Weighted cluster bounds for the t–J model on the square lattice of staggered dimers at n = 5/8

Spin-½ electrons move on an infinite two-dimensional lattice with sites A and B in each cell, and the operators c are projected so that no site is doubly occupied. Each cell's bonds, with the far end's cell offset in brackets, are of three types:
  α (dimers): A–B, with t = 1, J = 0.2
  β (between dimers): B–A(1,0), B–A(0,1), with t = 0.3, J = 0.02
  γ (between dimers): B–A(1,1), with t = 0.3, J = 0.02
Each site has four bonds.

  H = Σ_bonds [−t T_ij + J(S_i·S_j − (1/4) n_i n_j)],

with T_ij = Σ_σ (c†_iσ c_jσ + h.c.), n_i = n_i↑ + n_i↓ and S_i the spin at i. There are n = 5/8 electrons per site, or 5/4 per cell, and e is the ground-state energy per site. How well do clusters of 2 to 10 sites bound e from below?

Bounds are rounded outwards (lower ones down, upper ones up). Unless stated otherwise, gaps and percentages come from the printed numbers.

Single bonds. Sharing each site's terms equally among its bonds writes H − μ Σ n_i, with μ = 1.1, as a sum of two-site operators h.
  α, 1 per cell: h = −T_12 + 0.2 S_1·S_2 − 0.05 n_1 n_2 − 0.275(n_1 + n_2). With N = 0 to 2 electrons the lowest levels are 0, −1.275 and −0.75.
  β, 2 per cell: h = −0.3 T_12 + 0.02 S_1·S_2 − 0.005 n_1 n_2 − 0.275(n_1 + n_2). The levels are 0, −0.575 and −0.57.
  γ, 1 per cell: the same h as β.
A cell has ⟨Σ n_i⟩ = 1.25, so e ≥ [−1.275 + 2 × (−0.575) − 0.575 + 1.1 × 1.25]/2 = −0.8125.

Upper bounds come from trial states. Uncorrelated sites, filled at random, have energy −13/1024. A Fermi sea with one fixed spin direction on each site (a net spin of 0.31 per site) gives e ≤ −0.4478. Separate strips holding 7/8 of the bonds, in matrix-product states of bond dimension 120, give e ≤ −0.4712. A gap is the distance from a lower bound to −0.4712, relative to the energy −13/1024 + 0.4712 ≈ 0.4585 gained over the uncorrelated sites.

Anderson's clusters. Averaging a ground state over the lattice's symmetries keeps its energy and gives equivalent terms equal means. All sites are equivalent. So if a cluster operator h has the same total coefficient, for each type of term, as one cell of H − μ Σ n_i, then 2e − 1.25μ = ⟨h⟩, which is at least the lowest level λ of h over all sectors of particle number and Sᶻ. Each bound has its own best μ, and a cluster's means refer to a mixture of the lowest states of h with the right density. Several clusters (I, II, …) may share h, and then their λ add. In equal sharing, each of them counts once for every symmetric copy that it has per cell. The table gives the lower bound on e when each total is shared equally, and when the shares are optimized. Sites are named by position, so B10 is site B of cell (1,0).
row | sites | shape | bonds | largest sector | equal weights | optimized | gap | seconds
(a) | A00 B00 A01; A00 B00 A11 | path; path | 1α 1β; 1α 1γ | 6 | −0.7010 | −0.6862 | 47% | <0.1
(b) | B00 A01 B01 A11 | 4-ring | 1α 2β 1γ | 12 | −0.6405 | −0.6114 | 31% | <0.1
(c) | A00 B00 A01 A11 | star | 1α 1β 1γ | 12 | −0.6495 | −0.6307 | 35% | <0.1
(d) | A00 B00 A01 B01 A11 | 4-ring, one dangling site | 2α 2β 1γ | 30 | −0.6090 | −0.5836 | 25% | 0.1
(e) | A00 B00 A01 A10 A11 | star | 1α 2β 1γ | 30 | −0.6093 | −0.5781 | 23% | <0.1
(f) | A00 B00 A01 B01 A11 B11 | 4-ring, two dangling sites | 3α 2β 1γ | 90 | −0.5779 | −0.5603 | 19% | 0.1
(g) | A00 B00 A01 B01 A10 A11 | 4-ring, two dangling sites | 2α 3β 1γ | 90 | −0.6142 | −0.5640 | 20% | 0.3
(h) | A00 B00 A01 B01 A10 B10 A11 | two 4-rings, one dangling site | 3α 4β 1γ | 210 | −0.5743 | −0.5543 | 18% | 0.4
(i) | A00 B00 A01 B01 A10 B10 A11 B11 | two 4-rings, two dangling sites | 4α 4β 1γ | 560 | −0.5556 | −0.5362 | 14% | 0.5
(j) | A00 B00 A01 B01 A10 B10 A11 B11 A12 | three 4-rings, one dangling site | 4α 5β 2γ | 1680 | −0.5511 | −0.5287 | 13% | 5
(k) | A00 B00 A01 B01 A02 B02 A11 B11 A12 B12 | three 4-rings, two dangling sites | 5α 5β 2γ | 4200 | −0.5395 | −0.5261 | 12% | 25
(l) | A00 B00 A01 B01 A02 A10 B10 A11 B11 A12 | three 4-rings, two dangling sites | 4α 6β 2γ | 4200 | −0.5684 | −0.5274 | 12% | 30
With equal weights (g) and (l) each lose to some smaller cluster. Optimized, (i) with 8 sites beats every equal-weight row. At equal size, optimized (e) beats (d) despite having fewer bonds.

Number the sites as listed, from 1. Row (a) has bonds α 12, β 23 in I and α 12, γ 23 in II. Its optimized weights, at μ = 0.172, round to
  h on I = −0.667 T_12 − 0.6 T_23 + 0.133 S_1·S_2 + 0.04 S_2·S_3 − 0.033 n_1 n_2 − 0.01 n_2 n_3 + 0.065 n_1 − 0.335 n_2 + 0.04 n_3.
  h on II = −0.333 T_12 − 0.3 T_23 + 0.067 S_1·S_2 + 0.02 S_2·S_3 − 0.017 n_1 n_2 − 0.005 n_2 n_3 + 0.033 n_1 − 0.167 n_2 + 0.02 n_3.
With 0, 1, 2, … electrons the lowest levels are about 0.00, −1.059, −1.059, −0.38 on I; 0.00, −0.529, −0.529, −0.19 on II. The proved minima give e ≥ [−1.0587 − 0.5286 + 0.172 × 1.25]/2 ≥ −0.6862.

Row (e) has bonds α 12, β 23 24, γ 25. Its optimized weights, at μ = 0.61, round to
  h = −T_12 − 0.6(T_23 + T_24)/2 − 0.3 T_25 + 0.2 S_1·S_2 + 0.04(S_2·S_3 + S_2·S_4)/2 + 0.02 S_2·S_5 − 0.05 n_1 n_2 − 0.01(n_2 n_3 + n_2 n_4)/2 − 0.005 n_2 n_5 − 0.39 n_1 − 0.71 n_2 − 0.08(n_3 + n_4)/2 − 0.04 n_5.
The levels are about 0.00, −1.66, −1.918, −1.918, −1.919, −1.44. The proved minimum gives e ≥ [−1.9192 + 0.61 × 1.25]/2 ≥ −0.5784. A separate certificate, not shown, has less rounded coefficients, and its own minimum over all particle numbers gives −0.5781.

Row (f) has bonds α 12 34 56, β 23 45, γ 25. Its optimized weights, at μ = 0.5, round to
  h = −0.58(T_12 + T_56)/2 − 0.42 T_34 − 0.6(T_23 + T_45)/2 − 0.3 T_25 + 0.23(S_1·S_2 + S_5·S_6)/2 − 0.03 S_3·S_4 + 0.04(S_2·S_3 + S_4·S_5)/2 + 0.02 S_2·S_5 + 0.08(n_1 n_2 + n_5 n_6)/2 − 0.13 n_3 n_4 − 0.01(n_2 n_3 + n_4 n_5)/2 − 0.005 n_2 n_5 − 0.12(n_1 + n_6)/2 − 0.53(n_2 + n_5)/2 − 0.35(n_3 + n_4)/2.
The levels are about 0.00, −0.93, −1.53, −1.745, −1.746, −1.63, −1.25. The proved minimum gives e ≥ [−1.7459 + 0.5 × 1.25]/2 ≥ −0.5605. A separate certificate with less rounded coefficients gives −0.5603.

Row (i) has bonds α 12 34 56 78, β 23 25 47 67, γ 27. In its certificate, at μ = 0.49, h is the sum over rows of the coefficient times the average of the operators.
operators | equal share | mean at equal shares (uncertified) | optimized coefficient, rounded
T_ij on α bonds, total −1:
  T_12, T_78 | 1/2 | 0.54 | −0.54
  T_34, T_56 | 1/2 | 0.81 | −0.46
S_i·S_j on α bonds, total 0.2:
  S_1·S_2, S_7·S_8 | 1/2 | −0.09 | 0.18
  S_3·S_4, S_5·S_6 | 1/2 | −0.10 | 0.02
n_i n_j on α bonds, total −0.05:
  n_1 n_2, n_7 n_8 | 1/2 | 0.38 | 0.38
  n_3 n_4, n_5 n_6 | 1/2 | 0.16 | −0.43
n_i, total −0.98:
  n_1, n_8 | 1/4 | 0.81 | −0.4
  n_2, n_7 | 1/4 | 0.56 | −0.75
  n_3, n_4, n_5, n_6 | 1/2 | 0.57 | 0.17
The terms that leave no choice add −0.6(T_23 + T_25 + T_47 + T_67)/4 − 0.3 T_27 + 0.04(S_2·S_3 + S_2·S_5 + S_4·S_7 + S_6·S_7)/4 − 0.01(n_2 n_3 + n_2 n_5 + n_4 n_7 + n_6 n_7)/4 + 0.02 S_2·S_7 − 0.005 n_2 n_7.
The levels are about 0.00, −0.85, −1.34, −1.52, −1.680, −1.685, −1.641, −1.50, −1.20. The proved minimum gives e ≥ [−1.6848 + 0.49 × 1.25]/2 ≥ −0.5362. Equal weights let ⟨T_34⟩ exceed ⟨T_12⟩ by 0.27, and the optimum brings both to about 0.68.

Reweighting (i) gains 0.0194, or 23% of its gap at equal weights. By the unrounded bounds of separate runs, reweighting only n_i gives 79% of that gain, only T_ij gives 45%, only n_i n_j gives 36% and only S_i·S_j gives under 1%. Reweighting all but n_i gives 64%, all but T_ij gives over 99%, all but n_i n_j gives 97% and all but S_i·S_j gives 90%.

The gap 0.0650 of (i) splits among the terms of H by the difference of their uncertified means:
term | coefficient per site | mean in the bound | in the best trial state | part of the gap
T_ij on α bonds | −0.5 | 0.6847 | 0.7115 | −0.013
T_ij on β bonds | −0.3 | 0.3671 | 0.2000 | 0.050
T_ij on γ bonds | −0.15 | 0.4110 | 0.2214 | 0.028
Six smaller terms, not listed, make up −0.0003.

Result: −0.5261 ≤ e ≤ −0.4712, a gap of 12%. The lower bound comes from row (k), by a separate certificate that is not shown. The best mean-field energy found, −0.4478, is too high by 0.0234 to 0.0783.